Certified bond orders and spin densities of an acyclic C₁₁H₁₃ radical in the Hubbard model

The molecule is C₁₁H₁₃, with the SMILES [CH2]C(=C)C(=C)C=CC=CC=C. Its 11 carbons, numbered in that order, have one π orbital each, and the 10 bonds are 1–2–3, 4–5, 6–7–8–9–10–11, 2–4 and 4–6. The Hamiltonian is H = −t Σ hᵢⱼ + U Σ nᵢ↑nᵢ↓, where hᵢⱼ = Σσ (c†ᵢσ cⱼσ + h.c.) hops along a bond. Here t = 1 and U = 6, so energies are in units of t.

Consider the lowest state of this finite lattice model with 11 π electrons and total spin S = Sᶻ = 1/2, or the equal mixture if there are several. We bound its expectation values of 12 local operators X, such as h₁₀,₁₁, Sᶻ₁, n₁↑n₁↓ and S₁₀·S₁₁. A bond's order is ⟨hᵢⱼ⟩/2.

Bounds are rounded outwards (lower ones down, upper ones up, after a tiny safety margin that can shift even round values). Ratios and percentages come from the printed numbers.

The Hückel levels are ±2.091, ±1.756, ±1.291, ±0.871, ±0.342 and 0, so 11 free electrons leave an open shell, with one in the orbital at 0. Atom by atom, the frontier orbital is (0.71, 0, −0.71, 0, 0, 0, 0, 0, 0, 0, 0) at 0. A Lanczos vector of spin 1/2 over 213,444 determinants shows that the lowest doublet has ⟨H⟩ ≤ −4.2209, against −3.2313 for the best determinant found, a correlation energy of 0.9896. So that doublet's ⟨X⟩ lies between the least and greatest values over all moments that obey its ceiling on ⟨H⟩, make ⟨A†B⟩ a positive semidefinite matrix, and have ⟨A†Z⟩ = 0 for Z = Σnᵢ − 11 and the total Sᶻ − 1/2 and S⁺. They are also invariant under particle–hole conjugation and the symmetry (1↔3). A and B run over 1, cᵢσ, nᵢ, nᵢ↑nᵢ↓, cᵢ↑cᵢ↓ and the spins Sᵢ and the families below, together with adjoints, spin-rotated images and i ↔ j.

level | added | moments | ⟨H⟩ ≥ | room under the ceiling | room/correlation energy | seconds for all X
1 | nᵢ↓cᵢ↑ on the 11 atoms | 524 | −5.1738 | 0.9529 | 96% | 4.6
2 | Sᶻᵢcⱼ↑ + S⁻ᵢcⱼ↓ on the 10 bonds | 973 | −4.6055 | 0.3846 | 39% | 15
3 | Sᶻᵢcₖ↑ + S⁻ᵢcₖ↓ on the 11 pairs i, k two bonds apart | 1747 | −4.3873 | 0.1664 | 17% | 73
4 | stationarity conditions, ⟨[H, A†B]⟩ = 0, true of any eigenstate, for A and B of the form cᵢ↑ or nᵢ↓cᵢ↑ | 1875 | −4.3855 | 0.1646 | 17% | 150

Each end of each interval on ⟨X⟩ has its own verified certificate.

X | free electrons | level 1 | level 2 | level 3 | level 4 | symmetry-averaged trial state
h₁₂ | 1.324 | [−0.02, 1.38] | [0.27, 1.20] | [0.462, 1.075] | [0.566, 1.016] | 0.797
h₂₄ | 0.694 | [−0.45, 1.66] | [−0.09, 1.33] | [0.089, 1.074] | [0.137, 1.023] | 0.498
h₄₅ | 1.621 | [−0.43, 1.82] | [0.05, 1.59] | [0.313, 1.400] | [0.402, 1.287] | 0.960
h₄₆ | 0.923 | [−0.43, 1.75] | [−0.05, 1.44] | [0.179, 1.211] | [0.214, 1.146] | 0.573
h₁₀,₁₁ | 1.725 | [−0.40, 1.88] | [0.06, 1.64] | [0.384, 1.455] | [0.489, 1.291] | 1.011
h₁₀,₁₁ − h₂₄ | 1.031 | [−1.47, 1.81] | [−0.80, 1.36] | [−0.372, 1.102] | [−0.233, 1.022] | 0.513
Sᶻ₁ | 0.250 | [−0.25, 0.36] | [−0.25, 0.36] | [−0.241, 0.350] | [−0.240, 0.347] | 0.317
Sᶻ₂ | 0.000 | [−0.25, 0.49] | [−0.25, 0.41] | [−0.240, 0.287] | [−0.233, 0.272] | −0.134
n₁↑n₁↓ | 0.188 | [−0.001, 0.133] | [0.003, 0.090] | [0.010, 0.069] | [0.020, 0.065] | 0.032
n₂↑n₂↓ | 0.250 | [0.00, 0.29] | [0.016, 0.169] | [0.031, 0.134] | [0.050, 0.128] | 0.074
S₂·S₄ | −0.045 | [−0.74, 0.74] | [−0.61, 0.21] | [−0.457, 0.113] | [−0.455, 0.111] | −0.149
S₁₀·S₁₁ | −0.279 | [−0.75, 0.75] | [−0.73, 0.17] | [−0.704, −0.155] | [−0.677, −0.158] | −0.587

Level 1 proves that the interaction lowers ⟨n₁↑n₁↓⟩. No level proves that bond 10–11 has a higher order than 2–4, that the interaction lowers ⟨S₁₀·S₁₁⟩ or that the spin density on atom 2 is negative, as in the trial state. Subtracting level 4's intervals of h₁₀,₁₁ and h₂₄ would give [−0.534, 1.154], 1.35 times as wide as bounding the difference itself. Stationarity narrows the intervals by 1% for Sᶻ₁ up to 27% for h₁₂.

A worse trial state raises the ceiling. At level 3 the interval for h₂₄ then grows like this:

ceiling raised by | room | interval | width/√room
0 | 0.1664 | [0.089, 1.074] | 2.4
0.2 | 0.3664 | [−0.107, 1.309] | 2.3
0.5 | 0.6664 | [−0.313, 1.535] | 2.3
2 | 2.1664 | [−1.018, 1.962] | 2.0

From the first row to the third, the width goes as the room to the power 0.45, near the ½ expected if the least energy at fixed ⟨X⟩ is quadratic in ⟨X⟩.